Proving the ground-state spin of a seven-site cluster with 13 bonds as a site energy varies

The seven sites have one orbital each, and the 13 bonds are 1–2–…–7, 1–7, 2–6, 2–7, 3–6, 3–7, 4–6 and 4–7. The Hamiltonian is H = −t Σ hᵢⱼ + U Σ nᵢ↑nᵢ↓, where hᵢⱼ = Σσ (c†ᵢσ cⱼσ + h.c.) hops along a bond. Here t = −1 and U = 12, so energies are in units of |t|.

Let H(λ) be this Hamiltonian with the energy of sites 6 and 7 lowered by λ. E(S) is the finite model's lowest energy with four electrons and total spin S. Which spin is lowest at each point of 1.5 ≤ λ ≤ 5?

Lower bounds are rounded down, intervals where the spin is proved are rounded inwards, and those that contain a crossing outwards. Percentages come from the printed intervals.

Values on a grid prove nothing in between, but each E is a minimum of functions linear in λ, and so is concave. It therefore lies above the chord through any two lower bounds, between their points, and below the straight line ⟨H(λ)⟩ of any one trial state, whose slope is that state's occupation of the shifted sites, with a minus sign. The lower bounds below come from verified Cholesky factorizations (the numbers of multiplets are 196 for S = 0 and 210 for S = 1; 0.2 s in all), and the lines from the lowest state at each point, rounded upwards.

λ | E(0) ≥ | line above E(0) | E(1) ≥ | line above E(1) | other spins ≥
1.5 | −7.6361 | −5.1578 − 1.6521λ | −7.6840 | −5.2316 − 1.6348λ | −7.6299
2.5 | −9.3524 | −4.9284 − 1.7695λ | −9.3753 | −5.0253 − 1.7399λ | −9.3265
3 | −10.2474 | −4.8212 − 1.8086λ | −10.2551 | −4.9205 − 1.7781λ | −10.2025
3.25 | −10.7017 | −4.7704 − 1.8249λ | −10.7018 | −4.8687 − 1.7947λ | −10.6462
3.4 | −10.9761 | −4.7409 − 1.8338λ | −10.9717 | −4.8379 − 1.804λ | −10.9141
4 | −12.0859 | −4.6294 − 1.8641λ | −12.0643 | −4.7169 − 1.8368λ | −11.9972
5 | −13.9695 | −4.4647 − 1.9009λ | −13.9237 | −4.5233 − 1.88λ | −13.8362

The lines above E(0) from λ = 4 and 5 meet at λ ≈ 4.47554, at a height of −12.9723. The nearest rival chord, under E(1), is at −12.9485 there and clears both ends too, so S = 0 on that whole interval. Between λ = 3 and 3.25, the chord under E(0) minus the line −4.9205 − 1.7781λ above E(1) goes from 0.0074 to −0.002375, which gives S = 1 from 3 up to 3.189. Between λ = 3.4 and 3.25, the chord under E(1) minus the line −4.7409 − 1.8338λ above E(0) goes from 0.00412 to −0.00105, which gives S = 0 from 3.4 down to 3.281. The points were chosen one at a time, each near the middle of a long stretch that was still open. Using every interval's chords and the lines from its two ends, they decide this much:

point added | proved | share of the range left open
1.5 and 5 | S = 1 on (1.5, 1.77); S = 0 on (4.62, 5) | 81%
3 | S = 1 on (1.5, 1.94) and (2.81, 3.08); S = 0 on (4.32, 5) | 60%
4 | S = 1 on (1.5, 1.94) and (2.81, 3.12); S = 0 on (3.61, 5) | 39%
2.5 | S = 1 on (1.5, 3.12); S = 0 on (3.61, 5) | 14%
3.4 | S = 1 on (1.5, 3.16); S = 0 on (3.31, 5) | 4.3%
3.25 | S = 1 on (1.5, 3.24); S = 0 on (3.27, 5) | 0.86%

The triplet and the singlet cross somewhere in 3.24 ≤ λ ≤ 3.27. At λ = 3.25 their lines' slopes are −1.7947 and −1.8249, so raising λ favours the singlet.